Is the CCSD density matrix that of any state? PCl₂⁺ with P–Cl1 at 3.3 Å, (6e, 6o)

The model geometry is C2v, with these bond lengths in Å: each P–Cl 1.96. Angle: Cl1–P–Cl2 106°. From there P–Cl1 is set to 3.3 Å, the pieces moving rigidly. H is the Coulomb Hamiltonian of 6 electrons in the 6 natural orbitals of a ¹A′ CASSCF/cc-pVDZ solution, with 21 inner orbitals (17 a′, 4 a″) kept full. This finite model is defined by its integrals in double precision, and its lower bounds say nothing about the continuum.

Orbitals (Cs labels; main atomic weights):
1 (a′): σ(P–Cl2); Cl2 3p 68%, P 3p 25%
2 (a′): Cl1 3p
3 (a″): π(P–Cl1); Cl1 3p 70%, P 3p 28%
4 (a″): π*(P–Cl); P 3p 63%, Cl1 3p 30%
5 (a′): in-plane π*(P–Cl2); P 3p 83%, Cl2 3p 11%
6 (a′): σ*(P–Cl2); P 3p 40%, Cl2 3p 28%, non-valence 22%

The determinant Φ with occupations |222000⟩ lies at −1259.2179 hartree. E is H's lowest singlet eigenvalue, in millihartree (mEh) from there, and −E will be called the correlation energy. Which positivity conditions do the CCSD moments break, and does that take the CCSD energy below E?

Energy bounds are rounded outwards (lower ones down, upper ones up), and the Hartree–Fock, MP2, CCSD and CCSD(T) energies towards E. The bounds' gaps, and the percentages that follow, come from the printed numbers.

⟨H⟩ is linear in the one- and two-electron density matrices (the moments), so its minimum under conditions that every state obeys is a lower bound, here certified in interval arithmetic. The minimizing moments are called the optimum. With annihilators a, occupations n = a†a and their total N, ⟨B†B⟩ ≥ 0 for any linear combination B of monomials aa (D), a†a† (Q) or a†a (G). For aaa (T1) or a†aa (T2), the three-electron terms cancel in ⟨B†B + BB†⟩ ≥ 0. The moments are spin-invariant, and obey the sum rules ⟨X(N − 6)⟩ = ⟨XS_z⟩ = 0 for X = 1 or a†a.

Full CI (95 ¹A′ functions) gives a state Ψ with the leading weights |222000⟩ 0.559, |220200⟩ 0.275, |221100⟩ 0.068, |211110⟩ 0.045, |212010⟩ 0.028, |210210⟩ 0.012. Ψ proves E ≤ −169.38 and is numerically exact, so a lower bound's gap to that is its own slack. MP2, CCSD (iterated from the CISD amplitudes) and CCSD(T) are floating-point values for the same H, on the restricted Hartree–Fock solution that Φ relaxes to. Its HOMO–LUMO gap is 0.25 hartree. In mEh from Φ, it lies at −52.68, MP2 at −106.60, CCSD at −154.48 and CCSD(T) at −154.61. Counted from Hartree–Fock, as is usual, the correlation energy would be only 116.7 mEh, and the shares of −E below would be 1.5 times as large.

The CCSD moments are symmetrized matrix elements between its left (Λ) and right states. They obey the sum rules and give its energy, but since the two states differ, squares need not be positive. Like the optima, they are uncertified. In this selection, n with no arrow counts both spins, and S is an orbital's spin.
rounded mean of | Ψ | CCSD | DQG+T1+T2 | DQG
n₁ | 1.979 | 1.980 | 1.979 | 1.978
n₂ | 1.908 | 1.224 | 1.648 | 1.743
n₃ | 1.305 | 1.568 | 1.453 | 1.408
n₄ | 0.695 | 0.432 | 0.547 | 0.588
n₅ | 0.093 | 0.776 | 0.353 | 0.262
n₆ | 0.020 | 0.021 | 0.020 | 0.022
a†₄↑a†₄↓a₃↓a₃↑ | −0.377 | 0.164 | −0.261 | −0.332
a†₆↑a†₆↓a₁↓a₁↑ | −0.093 | −0.094 | −0.093 | −0.095
a†₅↑a†₅↓a₂↓a₂↑ | −0.032 | −0.069 | −0.054 | −0.123
S₃·S₄ | −0.083 | −0.256 | −0.097 | −0.067
S₂·S₅ | −0.062 | −0.550 | −0.234 | −0.134

An eigenvalue is the least value of a condition's mean square over B with coefficients of norm 1. For the CCSD moments:
condition | eigenvalue | its operator B
D | −0.00045 | 0.53 a₄↓a₂↑ − 0.53 a₄↑a₂↓ − 0.34 a₅↓a₄↑ + 0.34 a₅↑a₄↓ − 0.25 a₃↓a₂↑ + …
Q | −0.00048 | 0.57 a†₃↑a†₅↓ − 0.57 a†₃↓a†₅↑ + 0.27 a†₂↑a†₃↓ − 0.27 a†₂↓a†₃↑ + 0.27 a†₄↑a†₅↓ + …
G | −0.0011 | 0.54 a†₃↑a₄↑ + 0.54 a†₃↓a₄↓ − 0.30 n₃↑ − 0.30 n₃↓ + 0.30 n₄↑ + …
T1 | −0.0011 | 0.51 a₅↑a₃↓a₃↑ − 0.50 a₅↑a₄↓a₄↑ + 0.36 a₅↑a₄↑a₃↓ − 0.29 a₃↓a₃↑a₂↑ + 0.28 a₄↓a₃↑a₂↑ + …
T2 | −0.0017 | 0.51 a†₂↓a₅↓a₅↑ − 0.37 n₅↑a₂↑ + 0.33 a†₅↓a₂↓a₂↑ − 0.32 n₅↓a₂↑ − 0.26 n₂↑a₅↑ + …

CCSD violates D, for example on orbitals 2 [Cl1 3p], 3 [π(P–Cl1)], 4 [π*(P–Cl)] and 5 [in-plane π*(P–Cl2)]. Take B₁ = a₅↑a₃↑, B₂ = a₄↑a₂↑ and B₃ = a₅↑a₄↑.
rounded mean of | Ψ | CCSD
B₁†B₁ = n₃↑n₅↑ | 0.03087 | 0.30263
B₂†B₂ = n₂↑n₄↑ | 0.33210 | 0.13095
B₃†B₃ = n₄↑n₅↑ | 0.01493 | 0.08463
B₁†B₂ = a†₃↑a†₅↑a₄↑a₂↑ | 0.09057 | −0.06915
B₁†B₃ = n₅↑a†₃↑a₄↑ | 0.02052 | 0.16012
B₂†B₃ = −n₄↑a†₂↑a₅↑ | 0.05965 | −0.04272
For B = 6B₁ − B₂ − 12B₃, the last column gives ⟨B†B⟩ = 36×0.30263 + 0.13095 + 144×0.08463 + 12×0.06915 − 144×0.16012 − 24×0.04272 = −0.04041, against 0.98322 in Ψ.

CCSD violates Q, for example on orbitals 2 [Cl1 3p], 3 [π(P–Cl1)], 4 [π*(P–Cl)] and 5 [in-plane π*(P–Cl2)]. Take B₁ = a†₂↑a†₄↑, B₂ = a†₃↑a†₅↑ and B₃ = a†₂↑a†₃↑.
rounded mean of | Ψ | CCSD
B₁†B₁ = (1−n₂↑)(1−n₄↑) = 1 − n₂↑ − n₄↑ + n₂↑n₄↑ | 0.03048 | 0.30311
B₂†B₂ = (1−n₃↑)(1−n₅↑) = 1 − n₃↑ − n₅↑ + n₃↑n₅↑ | 0.33180 | 0.13101
B₃†B₃ = (1−n₂↑)(1−n₃↑) = 1 − n₂↑ − n₃↑ + n₂↑n₃↑ | 0.01465 | 0.08474
B₁†B₂ = a₄↑a₂↑a†₃↑a†₅↑ = a†₃↑a†₅↑a₄↑a₂↑ | 0.09057 | −0.06915
B₁†B₃ = −(1 − n₂↑)a†₃↑a₄↑ | −0.02059 | −0.16039
B₂†B₃ = (1 − n₃↑)a†₂↑a₅↑ | −0.05965 | 0.04267
For B = 6B₁ − B₂ + 12B₃, the last column gives ⟨B†B⟩ = 36×0.30311 + 0.13101 + 144×0.08474 + 12×0.06915 − 144×0.16039 − 24×0.04267 = −0.04491, against 0.91848 in Ψ.

CCSD violates G, for example on orbitals 2 [Cl1 3p], 3 [π(P–Cl1)], 4 [π*(P–Cl)] and 5 [in-plane π*(P–Cl2)]. Take B₁ = a†₂↑a₃↓, B₂ = a†₅↑a₄↓ and B₃ = a†₂↑a₄↓.
rounded mean of | Ψ | CCSD
B₁†B₁ = (1−n₂↑)n₃↓ = n₃↓ − n₂↑n₃↓ | 0.02485 | 0.29593
B₂†B₂ = n₄↓(1−n₅↑) = n₄↓ − n₄↓n₅↑ | 0.32622 | 0.12391
B₃†B₃ = (1−n₂↑)n₄↓ = n₄↓ − n₂↑n₄↓ | 0.02036 | 0.09223
B₁†B₂ = a†₃↓a₂↑a†₅↑a₄↓ = a†₃↓a†₅↑a₄↓a₂↑ | 0.07477 | −0.06972
B₁†B₃ = (1 − n₂↑)a†₃↓a₄↓ | 0.02169 | 0.16490
B₂†B₃ = −n₄↓a†₂↑a₅↑ | 0.06429 | −0.04608
For B = 7B₁ − B₂ − 13B₃, the last column gives ⟨B†B⟩ = 49×0.29593 + 0.12391 + 169×0.09223 + 14×0.06972 − 182×0.16490 − 26×0.04608 = −0.02245, against 1.66189 in Ψ.

CCSD violates T1, for example on orbitals 2 [Cl1 3p], 3 [π(P–Cl1)], 4 [π*(P–Cl)] and 5 [in-plane π*(P–Cl2)]. Take B₁ = a₅↑a₄↓a₄↑, B₂ = a₅↑a₃↓a₃↑, B₃ = a₄↑a₃↓a₂↑ and B₄ = a₅↑a₄↑a₃↓ (braces are anticommutators).
rounded mean of | Ψ | CCSD
{B₁†, B₁} = n₄↑n₄↓n₅↑ + (1−n₄↑)(1−n₄↓)(1−n₅↑) = 1 − n₄↑ − n₄↓ − n₅↑ + n₄↑n₄↓ + n₄↑n₅↑ + n₄↓n₅↑ | 0.58448 | 0.40207
{B₂†, B₂} = n₃↑n₃↓n₅↑ + (1−n₃↑)(1−n₃↓)(1−n₅↑) | 0.30023 | 0.25564
{B₃†, B₃} = n₂↑n₃↓n₄↑ + (1−n₂↑)(1−n₃↓)(1−n₄↑) | 0.06231 | 0.17811
{B₄†, B₄} = n₃↓n₄↑n₅↑ + (1−n₃↓)(1−n₄↑)(1−n₅↑) | 0.05101 | 0.16342
{B₁†, B₂} = [n₅↑ + (1−n₅↑)]a†₄↑a†₄↓a₃↓a₃↑ = a†₄↑a†₄↓a₃↓a₃↑ | −0.37726 | 0.16425
{B₁†, B₃} = [n₄↑ + (1−n₄↑)]a†₄↓a†₅↑a₃↓a₂↑ = a†₄↓a†₅↑a₃↓a₂↑ | −0.07204 | −0.10661
{B₁†, B₄} = −[n₄↑n₅↑ − (1−n₄↑)(1−n₅↑)]a†₄↓a₃↓ = (1 − n₄↑ − n₅↑)a†₄↓a₃↓ | −0.13557 | 0.15791
{B₂†, B₃} = [n₃↓ + (1−n₃↓)]a†₃↑a†₅↑a₄↑a₂↑ = a†₃↑a†₅↑a₄↑a₂↑ | 0.09057 | −0.06915
{B₂†, B₄} = −[n₃↓n₅↑ − (1−n₃↓)(1−n₅↑)]a†₃↑a₄↑ = (1 − n₃↓ − n₅↑)a†₃↑a₄↑ | 0.09343 | −0.07280
{B₃†, B₄} = [n₃↓n₄↑ − (1−n₃↓)(1−n₄↑)]a†₂↑a₅↑ = −(1 − n₃↓ − n₄↑)a†₂↑a₅↑ | 0.00465 | −0.00330
For B = 5B₁ − 5B₂ + B₃ − 7B₄, the last column gives ⟨B†B + BB†⟩ = 25×0.40207 + 25×0.25564 + 0.17811 + 49×0.16342 − 50×0.16425 − 10×0.10661 − 70×0.15791 + 10×0.06915 − 70×0.07280 + 14×0.00330 = −0.06216, against 57.88135 in Ψ.

CCSD violates T2, for example on orbitals 2 [Cl1 3p], 3 [π(P–Cl1)], 4 [π*(P–Cl)] and 5 [in-plane π*(P–Cl2)]. Take B₁ = a†₄↓a₃↑a₂↑, B₂ = a†₃↓a₄↑a₂↑, B₃ = a†₄↓a₅↑a₄↑ and B₄ = a†₃↓a₃↑a₂↑, with {B₃†, B₄} = 0.
rounded mean of | Ψ | CCSD
{B₁†, B₁} = n₂↑n₃↑(1−n₄↓) + (1−n₂↑)(1−n₃↑)n₄↓ = n₄↓ + n₂↑n₃↑ − n₂↑n₄↓ − n₃↑n₄↓ | 0.5848 | 0.4017
{B₂†, B₂} = n₂↑(1−n₃↓)n₄↑ + (1−n₂↑)n₃↓(1−n₄↑) | 0.3003 | 0.2559
{B₃†, B₃} = n₄↑(1−n₄↓)n₅↑ + (1−n₄↑)n₄↓(1−n₅↑) | 0.0512 | 0.1634
{B₄†, B₄} = n₂↑n₃↑(1−n₃↓) + (1−n₂↑)(1−n₃↑)n₃↓ | 0.0512 | 0.1634
{B₁†, B₂} = −[n₂↑ + (1−n₂↑)]a†₃↑a†₃↓a₄↓a₄↑ = −a†₃↑a†₃↓a₄↓a₄↑ | 0.3773 | −0.1642
{B₁†, B₃} = [(1−n₄↓) + n₄↓]a†₂↑a†₃↑a₅↑a₄↑ = a†₂↑a†₃↑a₅↑a₄↑ | −0.0515 | −0.1011
{B₁†, B₄} = −[n₂↑n₃↑ − (1−n₂↑)(1−n₃↑)]a†₃↓a₄↓ = (1 − n₂↑ − n₃↑)a†₃↓a₄↓ | 0.1356 | −0.1576
{B₂†, B₃} = −[n₄↑ + (1−n₄↑)]a†₂↑a†₄↓a₅↑a₃↓ = −a†₂↑a†₄↓a₅↑a₃↓ | −0.0748 | 0.0697
{B₂†, B₄} = [n₂↑(1−n₃↓) − (1−n₂↑)n₃↓]a†₄↑a₃↑ = (n₂↑ − n₃↓)a†₄↑a₃↑ | 0.0934 | −0.0731
For B = 5B₁ + 5B₂ + B₃ + 7B₄, the last column gives ⟨B†B + BB†⟩ = 25×0.4017 + 25×0.2559 + 0.1634 + 49×0.1634 − 50×0.1642 − 10×0.1011 − 70×0.1576 + 10×0.0697 − 70×0.0731 = −0.0630, against 58.3195 in Ψ.

The lower bounds L are:
conditions | L | gap over −E | seconds
DQ | −528.30 | 212% | 0.03
DQG | −177.24 | 4.6% | 0.04
DQG+T1 | −176.14 | 4.0% | 0.08
DQG+T1+T2 | −171.72 | 1.4% | 0.4
Each comes with an identity ⟨H⟩ − L = a sum of squares, which holds for any moments that obey the sum rules. Split by condition, the certificates found give, in mEh:
certificate | moments | D | Q | G | T1 | T2 | rounding | ⟨H⟩ − L
DQ | Ψ | 306.19 | 52.72 | – | – | – | 0.01 | 358.92
DQ | CCSD | 330.12 | 43.70 | – | – | – | 0.00 | 373.82
DQG | Ψ | 0.49 | 1.00 | 6.38 | – | – | −0.01 | 7.86
DQG | CCSD | 0.81 | 1.85 | 20.10 | – | – | 0.00 | 22.76
DQG+T1 | Ψ | 0.23 | 0.83 | 4.98 | 0.72 | – | 0.00 | 6.76
DQG+T1 | CCSD | 0.48 | 1.76 | 11.44 | 7.98 | – | 0.00 | 21.66
DQG+T1+T2 | Ψ | 0.01 | 0.09 | 0.05 | 0.00 | 2.17 | 0.02 | 2.34
DQG+T1+T2 | CCSD | 0.05 | 0.46 | 0.14 | 0.02 | 16.56 | 0.01 | 17.24

CCSD is at least 14.90 mEh above E (about 8.8% of −E), although no state has its moments. CCSD(T) is at least 14.77 mEh above E (about 8.7% of −E). MP2 is at least 62.78 mEh above E (about 37% of −E).